CH⁶⁺ at a bond length of 1, lowest π state: a moment bootstrap for the energy, and which identities to add

An electron moves around two fixed nuclei on the z axis: A, of charge 6, at z = −0.5, and B, of charge 1, at z = 0.5. Its distances are a from A and b from B. E is the lowest level with angular momentum 1 about the z axis. In atomic units, without the constant Coulomb energy between A and B,
  H = −∇²/2 + V, with V = −6/a − 1/b.
A large variational calculation gives E ≈ −5.36547 (computed), and the continuum for this symmetry starts at 0. The task is to prove a lower bound without a basis set.

The configurations are |a − b| ≤ 1 ≤ a + b. Let c = (a² + b² − 1)/(2ab), the cosine of the angle between the directions to A and B. The lowest state is unique and has no nodes beyond those that its symmetry forces, so it is χ times a function of a and b, where χ = x + iy. As ∇²χ = 0, ∇²(χf) = χΔf, where Δf = ∇²f + 2∇χ·∇f/χ. Then
  |∇a|² = 1, |∇b|² = 1, ∇a·∇b = c, Δa = 4/a, Δb = 4/b.

Let ψ be the lowest state, ⟨X⟩ the mean of X with weight |ψ|², and g = ∇ ln(ψ/χ). For any function f, ⟨f(H − E)⟩ = 0, which after integrating by parts reads
  ⟨f|g|²/2 + f(V − E) − Δf/4⟩ = 0.
For any vector field Y, integrating by parts gives
  ⟨Y·g + div Y/2⟩ = 0,
where div includes the weight |χ|², so that div(h∇v) = ∇h·∇v + hΔv. Here Y and ∇f must stay bounded near the charges, have no jumps, and grow at most like a power, so that no boundary term is left. The bootstrap keeps a few of these identities, forgets that they come from a wave function, and allows any probability distribution of the configuration and of g that satisfies them. The bound is the lowest energy of any allowed distribution. An identity that this distribution already satisfies can't improve it alone. One that it violates may not either, if other distributions tie with it. To prove a bound, add the identities with multipliers, so that f and Y become sums. Completing the square in g gives
  ⟨f(V − E) − Δf/4 + div Y/2 − |Y|²/(2f)⟩ ≤ 0, provided that f ≥ 0.
So if the function in these brackets is nowhere negative with E₀ in place of E, then (E − E₀)⟨f⟩ ≥ 0, and E ≥ E₀. “Proved” means that this was verified rigorously for all configurations by Bernstein subdivision. Proved bounds are rounded down, and the gaps and their percentages come from the bounds and E as printed. Limits are for ε → 0⁺, and a vanishing probability can still add to a mean that is large there. The distributions are rounded, so they meet even the kept identities only to within about 3% of their terms.

Each round scans a list of 28 simple identities for single additions, taking each f with its matching Y. It also looks for groups, by adding all the identities up to some degree and, if they gain, dropping the least useful in turn. It sets aside additions that gain too little, are numerically doubtful, or would bring more than 6 new identities or 17 in all. Of the rest it keeps the one with the largest estimate of ln(old gap/new gap)/(n + 1), even if another has a better bound. Here n is the number of identities added, and the gap is to the computed E. Any other additions shown are picked afterwards, and only if their bounds are worse and don't nearly tie. The tests on the distributions also come afterwards, and play no part in the choice.

Start with (1), (2) and (3):
  (1) f = 1: ⟨|g|²⟩/2 − 6⟨1/a⟩ − ⟨1/b⟩ − E = 0.
  (2) Y = ∇a: ⟨∇a·g⟩ + 2⟨1/a⟩ = 0.
  (3) Y = ∇b: ⟨∇b·g⟩ + 2⟨1/b⟩ = 0.
With f = 1 and Y = 3∇a + 0.5∇b, E ≥ −6.13 is proved, which leaves a gap of 0.76 to the computed E.
The allowed distribution with the lowest energy is about this one (computed), which no wave function has:
  probability 1 at a = 1, b = 2 (on the axis, on the side of A), with g = −3∇a − 0.5∇b
  probability 1.3ε at a = 1 + ε, b = ε (at B), with g = −3∇a − 0.5∇b
  probability 0.75ε at a = ε, b = 1 + ε (at A), with g = −3∇a − 0.5∇b

Round 1. Some of the candidate identities, tested on this distribution with E = −6.13:
  (4) f = b: ⟨b|g|²⟩/2 − ⟨1/b⟩ − 1 − 6⟨b/a⟩ − E⟨b⟩ = 0.
    Here the left side is 12.3 − 1.8 − 1.0 − 16.5 + 12.3 ≈ 5.3.
  (5) Y = b∇a: ⟨b∇a·g⟩ + 2⟨b/a⟩ + ⟨c⟩/2 = 0.
    Here the left side is −7.00 + 5.50 + 0.50 ≈ −1.00.
  (6) Y = a∇a: ⟨a∇a·g⟩ + 5/2 = 0.
    Here the left side is −3.50 + 2.50 ≈ −1.00.
  (7) Y = b∇b: ⟨b∇b·g⟩ + 5/2 = 0.
    Here the left side is −7.00 + 2.50 ≈ −4.50.
  (8) f = a: ⟨a|g|²⟩/2 − ⟨1/a⟩ − 6 − ⟨a/b⟩ − E⟨a⟩ = 0.
    Here the left side is 6.13 − 1.75 − 6.00 − 1.80 + 6.13 ≈ 2.71.
  (9) Y = a∇b: ⟨a∇b·g⟩ + 2⟨a/b⟩ + ⟨c⟩/2 = 0.
    Here the left side is −3.50 + 3.60 + 0.50 ≈ 0.60.
Adding identities to those kept so far would give (computed):
  (4), (5) and (6): E ≥ −5.43
  (4), (5) and (7): E ≥ −5.69
  (6), (8) and (9): E ≥ −5.69
Keep (4), (5) and (6). Leaving one of them out would give, for example (computed):
  (4) and (5) alone: E ≥ −5.74
  (4) and (6) alone: no gain (meaning under about 1% of what is left to gain)
With f = 1 + 2.045b and Y = (2.143 − 0.28a + 7b)∇a + 1.7∇b, E ≥ −5.428 is proved, which leaves a gap of 0.063.
The allowed distribution with the lowest energy is about this one (computed), which no wave function has:
  probability 0.55 at a = 0.45, b = 1.05 (on the side of A), with g = −2.98∇a − 0.54∇b
  probability 0.24 at a = 1.15, b = 2.15 (on the axis, on the side of A), with g = −3.13∇a − 0.32∇b
  probability 0.21 at a = 1.2, b = 0.47 (on the side of B), with g = −2.6∇a − 0.867∇b

Round 2. Some of the candidate identities, tested on this distribution with E = −5.428:
  (9) as above.
    Here the left side is −1.93 + 1.80 + 0.27 ≈ 0.14.
  (8) as above.
    Here the left side is 4.19 − 1.61 − 6.00 − 0.90 + 4.21 ≈ −0.11.
  (7) as above.
    Here the left side is −2.88 + 2.50 ≈ −0.38.
  (10) f = a²: ⟨a²|g|²⟩/2 − 5/2 − ⟨a²/b⟩ − 6⟨a⟩ − E⟨a²⟩ = 0.
    Here the left side is 3.99 − 2.50 − 0.90 − 4.65 + 3.97 ≈ −0.09.
  (11) Y = a²∇a: ⟨a²∇a·g⟩ + 3⟨a⟩ = 0.
    Here the left side is −2.39 + 2.33 ≈ −0.06.
  (12) Y = a²∇b: ⟨a²∇b·g⟩ + 2⟨a²/b⟩ + ⟨ac⟩ = 0.
    Here the left side is −1.99 + 1.79 + 0.50 ≈ 0.30.
  (13) f = ab: ⟨ab|g|²⟩/2 − ⟨a/b⟩ − ⟨b/a⟩ − ⟨a⟩ − 6⟨b⟩ − ⟨c⟩/2 − E⟨ab⟩ = 0.
    Here the left side is 5.46 − 0.90 − 1.81 − 0.78 − 7.15 − 0.27 + 5.27 ≈ −0.18.
  (14) Y = ab∇a: ⟨ab∇a·g⟩ + 5⟨b⟩/2 + ⟨ac⟩/2 = 0.
    Here the left side is −3.24 + 2.98 + 0.25 ≈ −0.01.
  (15) Y = ab∇b: ⟨ab∇b·g⟩ + 5⟨a⟩/2 + ⟨bc⟩/2 = 0.
    Here the left side is −2.72 + 1.94 + 0.38 ≈ −0.40.
Adding identities to those kept so far would give (computed):
  (9): E ≥ −5.423
  (10), (11) and (12): E ≥ −5.410
  (7) and (8): E ≥ −5.408
  (13), (14) and (15): E ≥ −5.410
Keep (7) and (8). Leaving one of them out would give, for example (computed):
  (8) alone: E ≥ −5.418
  (7) alone: E ≥ −5.421
With f = 1 − 0.3a + 0.5676b and Y = (2.576 − 1.04a + 2b)∇a + (0.673 − 0.08b)∇b, E ≥ −5.41 is proved, which leaves a gap of 0.045.
The allowed distribution with the lowest energy is about this one (computed), which no wave function has:
  probability 0.87 at a = 0.6, b = 1.17 (on the side of A), with g = −2.89∇a − 0.39∇b
  probability 0.13 at a = 1.25, b = 0.54 (on the side of B), with g = −2.53∇a − 0.68∇b
  probability 0.12ε at a = 1/ε, b = 1/ε + 1 (far away, on the axis, on the side of A), with g = −3.59∇a + 0.3∇b

Round 3. Some of the candidate identities, tested on this distribution with E = −5.41:
  (16) f = b²: ⟨b²|g|²⟩/2 − 5/2 − 6⟨b²/a⟩ − ⟨b⟩ − E⟨b²⟩ = 0.
    Here the left side tends to +∞.
  (17) Y = b²∇a: ⟨b²∇a·g⟩ + 2⟨b²/a⟩ + ⟨bc⟩ = 0.
    Here the left side tends to −∞.
  (18) Y = b²∇b: ⟨b²∇b·g⟩ + 3⟨b⟩ = 0.
    Here the left side tends to −∞.
  (10) as above.
    Here the left side tends to +∞.
  (11) as above.
    Here the left side tends to −∞.
  (12) as above.
    Here the left side tends to −∞.
  (13) as above.
    Here the left side tends to +∞.
  (14) as above.
    Here the left side tends to −∞.
  (15) as above.
    Here the left side tends to −∞.
Adding identities to those kept so far would give (computed):
  (16), (17) and (18): E ≥ −5.3806
  (10), (11) and (12): E ≥ −5.3909
  (13), (14) and (15): E ≥ −5.3885
Keep (16), (17) and (18). Leaving one of them out would give, for example (computed):
  (16) and (18) alone: E ≥ −5.3815
  (16) and (17) alone: E ≥ −5.3872
With f = 1 − 0.3a + 0.266b + 0.01b² and Y = (2.4881 − 0.977a + 1.26b − 0.07b²)∇a + (0.491 − 0.16b + 0.04b²)∇b, E ≥ −5.3811 is proved, which leaves a gap of 0.016.
The allowed distribution with the lowest energy is about this one (computed), which no wave function has:
  probability 0.618 at a = 0.65, b = 1.02 (on the side of A), with g = −2.82∇a − 0.34∇b
  probability 0.21 at a = 1.27, b = 1.47 (on the side of A), with g = −2.86∇a − 0.33∇b
  probability 0.15 at a = 0.9, b = 1.9 (on the axis, on the side of A), with g = −2.95∇a − 0.26∇b
  probability 0.022 at a = 1.17, b = 0.23 (on the side of B), with g = −2.3∇a − 0.64∇b
  probability 0.2ε at a = ε, b = 1 + ε (at A), with g = −2.88∇a − 0.29∇b

Round 4. Some of the candidate identities, tested on this distribution with E = −5.3811:
  (9) as above.
    Here the left side is −1.68 + 1.52 + 0.27 ≈ 0.11.
  (13) as above.
    Here the left side is 5.03 − 0.76 − 1.73 − 0.83 − 7.37 − 0.27 + 5.73 ≈ −0.20.
  (14) as above.
    Here the left side is −3.26 + 3.07 + 0.25 ≈ 0.06.
  (11) as above.
    Here the left side is −2.29 + 2.49 ≈ 0.20.
  (10) as above.
    Here the left side is 3.53 − 2.50 − 0.68 − 4.97 + 4.04 ≈ −0.58.
  (12) as above.
    Here the left side is −1.64 + 1.36 + 0.49 ≈ 0.21.
Adding identities to those kept so far would give (computed):
  (9): E ≥ −5.3802
  (9), (11), (13) and (14): E ≥ −5.3702
  (11): E ≥ −5.3803
  (10), (11) and (12): E ≥ −5.3788
Keep (9), (11), (13) and (14). Leaving one of them out would give, for example (computed):
  (9), (13) and (14) alone: E ≥ −5.3725
  (9), (11) and (13) alone: E ≥ −5.3774
With f = 1 − 0.26a + 0.3696b + 0.23ab − 0.219b² and Y = (2.6432 − 0.934a + 1.58b − 0.054a² + 0.8ab − 0.78b²)∇a + (0.4452 + 0.27a − 0.354b + 0.01b²)∇b, E ≥ −5.3704 is proved, which leaves a gap of 0.0049.
The allowed distribution with the lowest energy is about this one (computed), which no wave function has:
  probability 0.43 at a = 0.49, b = 0.98 (on the side of A), with g = −2.96∇a − 0.21∇b
  probability 0.35 at a = 1.22, b = 1.6 (on the side of A), with g = −3.02∇a − 0.2∇b
  probability 0.087 at a = 1.09, b = 0.57 (on the side of B), with g = −2.71∇a − 0.54∇b
  probability 0.071 at a = 0.33, b = 1.33 (on the axis, on the side of A), with g = −3.04∇a − 0.073∇b
  probability 0.062 at a = 0.85, b = 1.85 (on the axis, on the side of A), with g = −3.09∇a − 0.05∇b

Round 5. Some of the candidate identities, tested on this distribution with E = −5.3704:
  (12) as above.
    Here the left side is −1.75 + 1.28 + 0.49 ≈ 0.02.
  (10) as above.
    Here the left side is 3.82 − 2.50 − 0.64 − 4.85 + 4.19 ≈ 0.02.
  (15) as above.
    Here the left side is −2.41 + 2.02 + 0.38 ≈ −0.01.
Adding identities to those kept so far would give (computed):
  (12): E ≥ −5.3699
  (10) and (12): E ≥ −5.3694
  (10) and (15): E ≥ −5.3693
Keep (10) and (15). Leaving one of them out would give, for example (computed):
  (10) alone: E ≥ −5.3697
  (15) alone: no gain
With f = 1 − 0.11a + 0.116b − 0.1a² + 0.232ab − 0.123b² and Y = (2.80663 − 0.587a + 0.66b − 0.345a² + 0.8ab − 0.42b²)∇a + (0.25075 + 0.34a − 0.214b − 0.08ab + 0.019b²)∇b, E ≥ −5.3694 is proved, which leaves a gap of 0.0039.

With 17 identities, the gap is 0.51% of the first one, and 0.073% of the binding energy.